A Landau-level droplet of five bosons at L = 13 with Coulomb repulsion: bounds from smaller clusters

Five bosons in the plane are restricted to one Landau level, with orbitals of angular momentum 0, 1, 2, … and total angular momentum L = 13, which leaves 57 states. A pair of relative angular momentum m (even) has the energy V_m = (2m − 1)!!/(2m)!!, which is 1/r in the lowest level, scaled. Bound the least interaction energy E.

Bounds are rounded outwards (lower ones down, upper ones up), the certificate's constant down, and the first term of each S(x) up. Gaps come from the printed numbers.

The energy is Σ V_m n_m, where n_m ≥ 0 is the mean number of pairs with that m, so conditions on the n_m bound it from below. The m of the 10 pairs sum to 5/2 times the part of L that isn't in the centre of mass, so Σ m n_m ≤ 5·13/2 = 32.5, a mean m ≤ 13/4. The optimum, on the convex hull of V_m, is n₂ = 3.75 and n₄ = 6.25, with V₂ = 3/8 and V₄ = 35/128, so E ≥ 3.75·(3/8) + 6.25·(35/128) → 3.11.

The guiding-centre structure factor at wave number √x is a mean square. Averaged over directions, that says S(x) = 2.5 exp(x/2) + Σ n_m L_m(x) ≥ 0, with Laguerre's L_m. With the first term rounded up, that optimum has S(1) ≈ 4.13 + 3.75·(−0.500) + 6.25·(−0.625) ≈ −1.7. Imposing it at 19 points up to x = 5 gives 3.30, at n₀ ≈ 0.0246, n₂ ≈ 6.96, n₆ ≈ 2.77 and n₈ ≈ 0.244 (rounded afterwards). The rounded certificate is V_m ≥ 0.705 − 0.0754 m + 0.117 L_m(1) + 0.178 L_m(1.2) for m = 0, 2, …, 12, so E ≥ 10·0.705 − 0.0754·32.5 − 0.117·4.13 − 0.178·4.56 ≥ 3.30.

Clusters give another bound. Let e_k(M) be the least energy of k particles with angular momentum M. Any k of the five have the same energy per pair as the whole, and a mean internal M ≤ 13(k − 1)/4, so the lower convex hull of e_k over all M ≤ 13 bounds that energy. Only M near the mean are listed, but the hull also takes in the others, bounded by diagonalization or by the hull for k − 1.
k = 3, mean M ≤ 13/2: for M = 2 to 11, e₃ ≥ 2.0625, 1.5937, 1.5937, 1.5395, 0.9897, 0.9897, 0.9259, 0.8102, 0.8102, 0.7854. The hull rests on M = 6 and 9, so E ≥ (10/3)·[(5/6)·0.9897 + (1/6)·0.8102] ≥ 3.19.
k = 4, mean M ≤ 39/4: for M = 5 to 13, e₄ ≥ 3.4999, 2.9901, 2.8753, 2.4446, 2.4446, 2.3707, 2.3125, 1.8092, 1.8092. The hull rests on M = 8 and 12, so E ≥ (10/6)·[(9/16)·2.4446 + (7/16)·1.8092] ≥ 3.61.

From above, the best single configuration, in the orbitals 0² 3² 7¹ (exponents are occupations), has n₀, n₂, …, n₁₂ ≈ 2.81, 3.94, 1.72, 0.97, 0.09, 0.47, 0 and, from all its unrounded n_m, E ≤ 5.08. Diagonalization gives 1.43, 3.59, 3.44, 0.70, 0.54, 0.30, 0.0001 and E ≤ 4.03.
bound | largest matrix | E ≥ | gap/4.03 | time
pairs | 1 | 3.11 | 23% | –
pairs and S(x) | 1 | 3.30 | 18% | 2 ms
k = 3 | 16 | 3.19 | 21% | 20 ms
k = 4 | 39 | 3.61 | 10% | 10 ms

For L = 10 to 15, the best of these methods, rerun at each L, put E in [4.29, 4.52], [4.05, 4.52], [3.80, 4.05], [3.61, 4.03], [3.41, 3.90], [3.21, 3.50].